Lower bounds from smaller clusters, for a biexciton with hole masses 2 and 1 and electron mass 2 in a plane

Four point charges move in a continuous plane, with H = Σ pᵢ²/2mᵢ + Σᵢ<ⱼ qᵢqⱼ/rᵢⱼ and ħ = 1. Particles 1 to 4 have charges +1, −1, −1, +1 and masses 2, 2, 2, 1. E is the bottom of the spectrum, at zero total momentum, with identical particles symmetric in space. Labels such as 12 name groups of particles. Bound E by splitting H.

Bounds are rounded outwards (lower ones down, upper ones up). Gaps, and percentages of them, come from the printed numbers.

If H is split into pieces, E is at least the sum of their ground energies. An attraction −g/r with kinetic energy νk²/2, where the momentum k is conjugate to the separation, has the ground energy −2g²/ν. An isolated pair has ν = 1/mᵢ + 1/mⱼ:
attracting pairs | g | ν | energy alone
12, 13 | 1 | 1 | −2
24, 34 | 1 | 1.5 | −4/3

Drop the repulsions (14, 23) and divide each particle's kinetic energy equally among its attractions. Rounded down, the pairs get ν₁₂ = ν₁₃ = 0.5; ν₂₄ = ν₃₄ = 0.75, so E ≥ −2[2 × 1/0.5 + 2 × 1/0.75] ≥ −13.334. Better, particle 1 gives 0.5 to 12 and 0.5 to 13; 2 gives 0.75 to 12 and 0.25 to 24; 3 gives 0.75 to 13 and 0.25 to 34; 4 gives 0.5 to 24 and 0.5 to 34. Then ν₁₂ = ν₁₃ = ν₂₄ = ν₃₄ = 0.625, and E ≥ −2[4 × 1/0.625] = −12.800.

At zero total momentum p₁ can be eliminated, and any combination Σcₙpₙ with cⱼ − cᵢ = 1 (and c₁ = 0) is conjugate to the separation of i and j. A semidefinite program picks
k₁₂ = p₂ + 0.36p₃ + 0.56p₄, ν₁₂ = 0.794
k₁₃ = 0.36p₂ + p₃ + 0.56p₄, ν₁₃ = 0.794
k₂₄ = −0.29p₂ + 0.13p₃ + 0.71p₄, ν₂₄ = 0.979
k₃₄ = 0.13p₂ − 0.29p₃ + 0.71p₄, ν₃₄ = 0.979
To three decimals, Σνk² is 0.996p₂² + 0.996p₃² + 1.485p₄² + 0.996p₂·p₃ + 0.987p₂·p₄ + 0.987p₃·p₄, and twice the kinetic energy is p₂² + p₃² + 1.5p₄² + p₂·p₃ + p₂·p₄ + p₃·p₄. Unrounded, the latter minus the former is positive semidefinite. So E ≥ −2[2 × 1/0.794 + 2 × 1/0.979] ≥ −9.124.

A triple can also keep part of a repulsion. Each takes a positive part of the kinetic form, which fixes its three ν (rounded here, with their shares of the isolated values; the rest of each is spent in triples that lack that pair). Its energy is at least inf (hφ)/φ for its Hamiltonian h and any φ > 0 (Barta). Here log φ is a polynomial of 255 terms in compactified distances, and Bernstein expansions verify the infimum. With optimized shares:
123: potential −0.64/r₁₂ − 0.64/r₁₃ + 0.7/r₂₃, with ν₁₂ = 0.6159 (62%), ν₁₃ = 0.6159 (62%), ν₂₃ = 0.1701 (17%). Its pair 12 alone would have −1.330, and the triple is above −1.5112.
124 (and likewise 134): potential −0.36/r₁₂ − 0.63/r₂₄ + 0.5/r₁₄, with ν₁₂ = 0.3557 (36%), ν₂₄ = 0.7899 (53%), ν₁₄ = 0.2013 (13%). Its pair 24 alone would have −1.005, and the triple is above −1.0314.
234: potential −0.37/r₂₄ − 0.37/r₃₄ + 0.3/r₂₃, with ν₂₄ = 0.5578 (37%), ν₃₄ = 0.5578 (37%), ν₂₃ = 0.0494 (4.9%). Its pair 24 alone would have −0.4909, and the triple is above −0.7006.
So E ≥ −1.5112 − 2 × 1.0314 − 0.7006 ≥ −4.275.

From above, 200 correlated Gaussians give E ≤ −3.660, in ball arithmetic. Relative to that energy:
pieces | E ≥ | gap | seconds
pairs, equal shares | −13.334 | 264% | –
pairs, tuned shares | −12.800 | 250% | –
pairs, mixed momenta | −9.124 | 149% | 0.02
triples | −4.275 | 17% | 160
Thus −4.275 ≤ E ≤ −3.660, from the row for triples. Triples close 89% of the gap that pairs leave.

The rest is uncertified. The triples' own trial energies add up to −4.217, so up to about 9.4% of their gap comes from bounding them, and the rest from the splitting. With the repulsions dropped, the best triples would give about −8.72. In the Gaussian state the repulsion is 1.39 (14) and 1.46 (23), or 52% of the pairs' gap of 5.464. Each triple's mean in that state exceeds its bound. The last column is the loss, relative to |E|, of the best splitting without that triple and its copies.
triple | mean | excess, over all copies | loss without it
123 | −1.3760 | 0.1352 | 20%
124 (×2) | −0.8543 | 0.3542 | 46%
234 | −0.5758 | 0.1248 | 5.7%

The relaxations' optimal ⟨1/r⟩, beside the Gaussian state's:
pairs | coupling | pairs' optimum | triples' optimum | Gaussians
12, 13 | −1 | 5.04 | 3.0 | 2.95
14 | +1 | dropped | 1.2 | 1.39
23 | +1 | dropped | 1.3 | 1.46
24, 34 | −1 | 4.09 | 2.4 | 2.13